Magnetization steps of spins 1 on a sawtooth ring of 8 triangles

All 16 sites have spin s = 1. H = Σ J Sᵢ·Sⱼ over 24 bonds:
J = 3 on 1–2, 1–16, 2–3, 3–4, 4–5, 5–6, 6–7, 7–8, 8–9, 9–10, 10–11, 11–12, 12–13, 13–14, 14–15, 15–16
J = 1 on 1–3, 1–15, 3–5, 5–7, 7–9, 9–11, 11–13, 13–15
Bound the lowest energy E(S) of each total spin. With M the total Sᶻ, which M are provably the ground state's in H − hM?

Bounds on E(S) are rounded outwards (lower ones down, upper ones up). Gaps, steps and percentages come from the printed numbers.

The polarized state has E(16) = 16×3 + 8×1 = 56. A magnon Σ uᵢS⁻ᵢ lowers this by ε if εuᵢ = Σⱼ J sⱼ(uᵢ − uⱼ). Here Σⱼ J sⱼ is 8 on {1,3,5,7,9,11,13,15} and 6 on {2,4,6,8,10,12,14,16}, which leads to ε(ε − 6)(ε − 10)(ε − 12)(ε² − 14ε + 30)²(ε⁴ − 28ε³ + 254ε² − 780ε + 450)² = 0. The largest ε is 12. With each spin split into 2s spins 1/2, magnons are bosons whose hard cores and SᶻSᶻ repulsion (J > 0) only raise the energy, so E(16 − k) ≥ 56 − 12k, and ε is the saturation field. A mode with this ε has u = 1 on {1,3,5,7,9,11,13,15} and −1 on {2,4,6,8,10,12,14,16}.

For S = 12, split H − 13M into solvable pieces and their symmetry images, whose minima add up to a lower bound. S(A) sums the spins on the sites A, and a ⊗ b → c gives the sizes of two spins and of their sum. M′ is a piece's own M:
  S₁·S₂ − 2M′ is least at 1 ⊗ 1 → 1: −1 − 2×1 = −3 [16 images]
  S₁·S(2,16) − 3M′ is least at 1 ⊗ 2 → 2: −1 − 3×2 = −7 [8 images]
  0.5 S(1,2,3)² − 3M′ is least at spin 2: 0.5×6 − 3×2 = −3 [8 images]
Bonds in several pieces get their full J: 3×1 = 3 on 1–2 (and bonds equivalent by symmetry). The pieces' fields total 3×3 + 2×2 = 13 on every site. Subtract the squares' s(s+1) terms, 24. The sum is −16×3 − 8×7 − 8×3 − 24 = −152, so at M = S, E(S) ≥ −152 + 13S.

A moment bound minimizes ⟨H⟩ requiring only ⟨O†O⟩ ≥ 0 for spin polynomials O of a given degree (at degree 3, scalars and vectors on connected sites), and that S² acts as S(S+1) in the moments used. From degree 2 it also uses two facts about a sector's lowest state: ⟨[H, Sᵢ·Sⱼ×Sₖ]⟩ = 0, and ⟨[O, [H, O]]⟩ ≥ 0 for O = Σ c Sᵢ·Sⱼ. At S = 12 the sizes are 12 (<0.1 s), 518 (1 s) and 1412 (4 s) moments. Certified bounds on E(S), with the pieces retuned for each S:
S | multiplets | magnons ≥ | pieces ≥ | degree 1 ≥ | degree 2 ≥ | degree 3 ≥ | trial ≤
15 | 15 | 44.000 | 43.000 | 9.999 | 42.728 | 43.924 | 44.000
14 | 120 | 32.000 | 30.000 | −1.251 | 30.208 | 31.916 | 32.101
13 | 664 | 20.000 | 17.000 | −11.751 | 18.445 | 20.146 | 20.473
12 | 2820 | 8.000 | 4.000 | −21.501 | 7.442 | 8.935 | 9.397
11 | 9708 | −4.000 | −8.667 | −30.501 | −2.800 | −1.403 | −0.777
10 | 28,000 | −16.000 | −20.000 | −38.751 | −12.279 | −10.875 | −10.062
9 | 69,120 | −28.000 | −30.000 | −46.251 | −20.989 | −19.565 | −18.605
8 | 148,122 | −40.000 | −40.000 | −53.001 | −28.923 | −27.495 | −26.480
7 | 278,070 | −52.000 | −48.000 | −59.001 | −36.074 | −34.690 | −33.673
6 | 459,576 | −64.000 | −56.000 | −64.251 | −42.428 | −41.139 | −40.149
5 | 669,240 | −76.000 | −62.000 | −68.751 | −47.972 | −46.799 | −45.843
4 | 854,880 | −88.000 | −68.000 | −72.501 | −52.684 | −51.628 | −50.689
3 | 945,504 | −100.000 | −71.000 | −75.501 | −56.523 | −55.596 | −54.642
2 | 877,320 | −112.000 | −72.000 | −77.751 | −59.432 | −58.672 | −57.712
1 | 625,992 | −124.000 | −72.000 | −79.251 | −61.327 | −60.787 | −59.968
0 | 227,475 | −136.000 | −72.000 | −80.001 | −62.160 | −61.750 | −61.660

Relative to the spectrum's width, about 56 + 61.66 = 117.66, the worst gaps to the trial energies are 63% for magnons (at S = 0), 15% for pieces (at S = 4), 29% for degree 1 (at S = 15), 2.1% for degree 2 (at S = 8) and 0.86% for degree 3 (at S = 7).

M = S is lowest wherever its trial energy − hS is below the lower bound − hS′ of every other spin S′. That proves these steps below saturation:
  M = 0 between h = 0 and −60.787 + 61.66 = 0.873
This, at M = 0, spans 7.3% of the saturation field. The table leaves M = 1, 2, 3, 4, 5, 6, 7, 8, 9, 10, 11, 12, 13, 14 and 15 undecided.